He⁺ in a cavity of radius 8 and in an electric field of 0.01, m = 2: a two-sided bound from Temple's inequality, and the terms that raise the lower bound

An electron moves at distance r from a nucleus of charge 2 fixed at the origin. An electric field of 0.01 is parallel to z. A hard wall confines it to r ≤ 8. E is the lowest level with angular momentum 2 about the z axis. In atomic units
  H = −∇²/2 + V, with V = z/100 − 2/r.
The task is to bound E from both sides, without a basis set. Proved bounds are rounded outwards at each step, starting from unrounded values. The window and the final percentages come from the printed energies, and a number after “at most” is rounded up.

The configurations are |z| ≤ r with r ≤ 8. The lowest state is unique and has no nodes beyond those that its symmetry forces, so it is χ times a function of r and z, where χ = (x + iy)². As ∇²χ = 0, ∇²(χf) = χΔf, where Δf = ∇²f + 2∇χ·∇f/χ. Then
  |∇r|² = 1, |∇z|² = 1, ∇r·∇z = z/r, Δr = 6/r, Δz = 0.

Let E₁ be the next level among states of this form, or the start of their continuum if there is none. On these states (H − E)(H − E₁) ≥ 0, as no level lies between. For a trial state with mean ⟨H⟩ < E₁ and variance σ² = ⟨H²⟩ − ⟨H⟩², that gives
  ⟨H⟩ − σ²/(E₁ − ⟨H⟩) ≤ E ≤ ⟨H⟩ (Temple's inequality).
E₁ may be replaced by a proved lower bound that is still above ⟨H⟩, but not by a variational estimate, which is too high. So first bound E₁ from below.

Share the kinetic energy between K = −κ∇²/2 − 2/r and L = −η²∇²/2 + z/100, with κ + η² = 1.
Take K first, without the wall. This is hydrogen-like, with levels −2/(κn²), and among all states with this angular momentum about the axis there is one with n = 3 below those with n = 4. So its two lowest levels are at least K₀ = −2/(9κ) and K₁ = −1/(8κ).
Now take L. Inside the wall, the potential 0.01z is at least −0.08. The kinetic energy's levels are η²j²/128, where for the two lowest of this symmetry j is the first zero of the Bessel function of order 5/2 (j² > 33.21) or 7/2 (j² > 48.83). So its two lowest levels are at least L₀ = 0.2594η² − 0.08 and L₁ = 0.3814η² − 0.08.
By Weyl's inequality, E₁ is at least K₁ + L₀ and at least K₀ + L₁. Scan η from 0 to 0.95 in steps of 0.05. Some of the results, including the best, are:
  η | K₁ + L₀ | K₀ + L₁
  0 | −0.205 | −0.303
  0.3 | −0.195 | −0.290
  0.6 | −0.182 | −0.290
  0.9 | −0.528 | −0.941
  0.55 | −0.181 | −0.284
The best is η = 0.55, which proves E₁ ≥ −0.181.

So use E₁ ≥ −0.181. Now take ψ = χwP exp(−S), where w = 8 − r vanishes on the wall. For any function g,
  H(χg exp(−S)) = χ(Wg + ∇S·∇g − Δg/2) exp(−S), with W = V + ΔS/2 − |∇S|²/2.
The variance is the mean square of Hψ/ψ − ⟨H⟩, the deviation of the local energy. Each round shows how much of it lies in a few regions, but chooses its term by scanning a fixed list of 18 terms for P and 3 for S, with S limited to three terms in all. A constant in a denominator is tried at two values, and the better is used. Terms are ranked by the lower bound that they give. The best term, one of the next four, the one with the lowest ⟨H⟩ and a few drawn at random are shortlisted and optimized more thoroughly, and the best of them is kept. A large variational calculation, which is no part of the proof, is done first to set the regions and the constants, to measure gains and to judge when to stop.
The tables below are only computed. Those of the shortlists use unrounded values, and leave out near-ties with the best. For each state that is kept, P is optimized again after S is rounded, and ⟨H⟩ and σ² are enclosed by quadrature with rigorous error bounds.

Start with S = 0.49r and P = 1.
Then ⟨H⟩ ≈ −0.19640 and σ² ≤ 6.27×10⁻⁴. Temple's correction is at most 6.27×10⁻⁴/0.0154 ≤ 0.0408, which proves −0.2373 ≤ E ≤ −0.1964.

Round 1. Of four regions, which may overlap, those with the most variance are:
  region | probability | share of σ² | mean deviation there
  r > 6.1 | 7% | 46% | −0.037
  z < −2.7 | 5% | 21% | −0.039
  z > 2 | 11% | 24% | 0.027
With all the parameters optimized again for each shortlisted term:
  term | its coefficient | ⟨H⟩ | σ² | lower bound
  z² in P | no gain (meaning under about 1% of what is left to gain)
  1/(10 + r²) in P | 12 | −0.19671 | 3.42×10⁻⁴ | −0.2185
  z³ in P | −0.00092 | −0.19675 | 5.95×10⁻⁴ | −0.2345
  1/(10 + r − z) in P | −2.6 | −0.19703 | 5.82×10⁻⁴ | −0.2333
  1/(10 + r + z) in P | 49 | −0.19796 | 2.86×10⁻⁴ | −0.2148
  r² in S | −0.010 | −0.19672 | 2.96×10⁻⁴ | −0.2155
Keep 1/(10 + r + z) in P. Rounded, S = 0.43r and P = 1 + 40/(10 + r + z).
Then ⟨H⟩ ≈ −0.19795 and σ² ≤ 2.87×10⁻⁴. Temple's correction is at most 2.87×10⁻⁴/0.0169 ≤ 0.0170, which proves −0.2150 ≤ E ≤ −0.1979.

Round 2. Of four regions, which may overlap, those with the most variance are:
  region | probability | share of σ² | mean deviation there
  r < 2.4 | 7% | 23% | −0.023
  r > 6.1 | 7% | 55% | −0.024
  z < −2.7 | 8% | 18% | −0.003
With all the parameters optimized again for each shortlisted term:
  term | its coefficient | ⟨H⟩ | σ² | lower bound
  1/(2 + r + z) in P | no gain
  z³ in P | −0.0014 | −0.19798 | 2.79×10⁻⁴ | −0.2144
  1/(10 + r²) in P | 10000 | −0.19819 | 8.72×10⁻⁵ | −0.2033
  z² in S | no gain
  r² in S | −0.0082 | −0.19812 | 8.09×10⁻⁵ | −0.2028
Keep r² in S, although 1/(10 + r²) in P gives a lower ⟨H⟩. Rounded, S = 0.5r − 0.008r² and P = 1 + 30/(10 + r + z).
Then ⟨H⟩ ≈ −0.198121 and σ² ≤ 8.15×10⁻⁵. Temple's correction is at most 8.15×10⁻⁵/0.0171 ≤ 0.00477, which proves −0.20290 ≤ E ≤ −0.19812.

Round 3. Of four regions, which may overlap, those with the most variance are:
  region | probability | share of σ² | mean deviation there
  r < 2.4 | 7% | 25% | 0.001
  r > 6.1 | 8% | 26% | within ±0.0005
  z > 2 | 9% | 32% | 0.013
With all the parameters optimized again for each shortlisted term:
  term | its coefficient | ⟨H⟩ | σ² | lower bound
  z in P | −0.054 | −0.198215 | 2.94×10⁻⁵ | −0.19993
  z in S | 0.065 | −0.198238 | 2.29×10⁻⁵ | −0.19957
  z² in P | −0.0058 | −0.198140 | 7.44×10⁻⁵ | −0.20248
Keep z in S. Rounded, S = 0.584r − 0.011r² + 0.064z and P = 1 − 2/(10 + r + z).
Then ⟨H⟩ ≈ −0.198233 and σ² ≤ 2.33×10⁻⁵. Temple's correction is at most 2.33×10⁻⁵/0.0172 ≤ 0.00136, which proves −0.19960 ≤ E ≤ −0.19823.

Round 4. Of four regions, which may overlap, those with the most variance are:
  region | probability | share of σ² | mean deviation there
  r > 6.1 | 8% | 52% | 0.002
  z < −2.7 | 8% | 10% | −0.0023
  z > 2 | 8% | 37% | 0.001
With all the parameters optimized again for each shortlisted term:
  term | its coefficient | ⟨H⟩ | σ² | lower bound
  z² in P | 0.00053 | −0.198241 | 2.23×10⁻⁵ | −0.19954
  r in P | 0.17 | −0.198249 | 1.18×10⁻⁵ | −0.19893
  z in P | −0.017 | −0.198238 | 2.25×10⁻⁵ | −0.19955
  1/(50 + r²) in P | 34 | −0.198245 | 1.36×10⁻⁵ | −0.19903
Keep r in P. Rounded, S = 0.74r − 0.017r² + 0.06z and P = 1 − 2/(10 + r + z) + 0.16r.
Then ⟨H⟩ ≈ −0.1982506 and σ² ≤ 1.20×10⁻⁵. Temple's correction is at most 1.20×10⁻⁵/0.0172 ≤ 6.98×10⁻⁴, which proves −0.198949 ≤ E ≤ −0.198250.

Round 5. Of four regions, which may overlap, those with the most variance are:
  region | probability | share of σ² | mean deviation there
  r > 6.1 | 8% | 69% | 0.001
  z < −2.7 | 8% | 25% | −0.0020
  z > 2 | 8% | 42% | 0.0004
With all the parameters optimized again for each shortlisted term:
  term | its coefficient | ⟨H⟩ | σ² | lower bound
  z²/r in P | 0.0030 | −0.198251 | 1.14×10⁻⁵ | −0.19891
  1/(2 + r − z) in P | 0.11 | −0.198252 | 1.05×10⁻⁵ | −0.19886
  1/(10 + r) in P | −13 | −0.198251 | 9.37×10⁻⁶ | −0.19879
  rz in P | no gain
  r² in P | 0.059 | −0.198252 | 8.96×10⁻⁶ | −0.19877
Keep r² in P. Rounded, S = 0.94r − 0.0235r² + 0.057z and P = 1 − 2.3/(10 + r + z) + 0.27r + 0.057r².
Then ⟨H⟩ ≈ −0.1982521 and σ² ≤ 8.98×10⁻⁶. Temple's correction is at most 8.98×10⁻⁶/0.0172 ≤ 5.23×10⁻⁴, which proves −0.198776 ≤ E ≤ −0.198252.
In one more round, the best term closes less than a fifth of the gap from the last table's best bound to the large calculation's E, so stop here.

The window is 5.2×10⁻⁴ wide. The large variational calculation gives E ≈ −0.198258 and E₁ ≤ −0.017 (computed). So 99% of the window lies below E, and a better bound on E₁ could cut Temple's correction by at most 91%.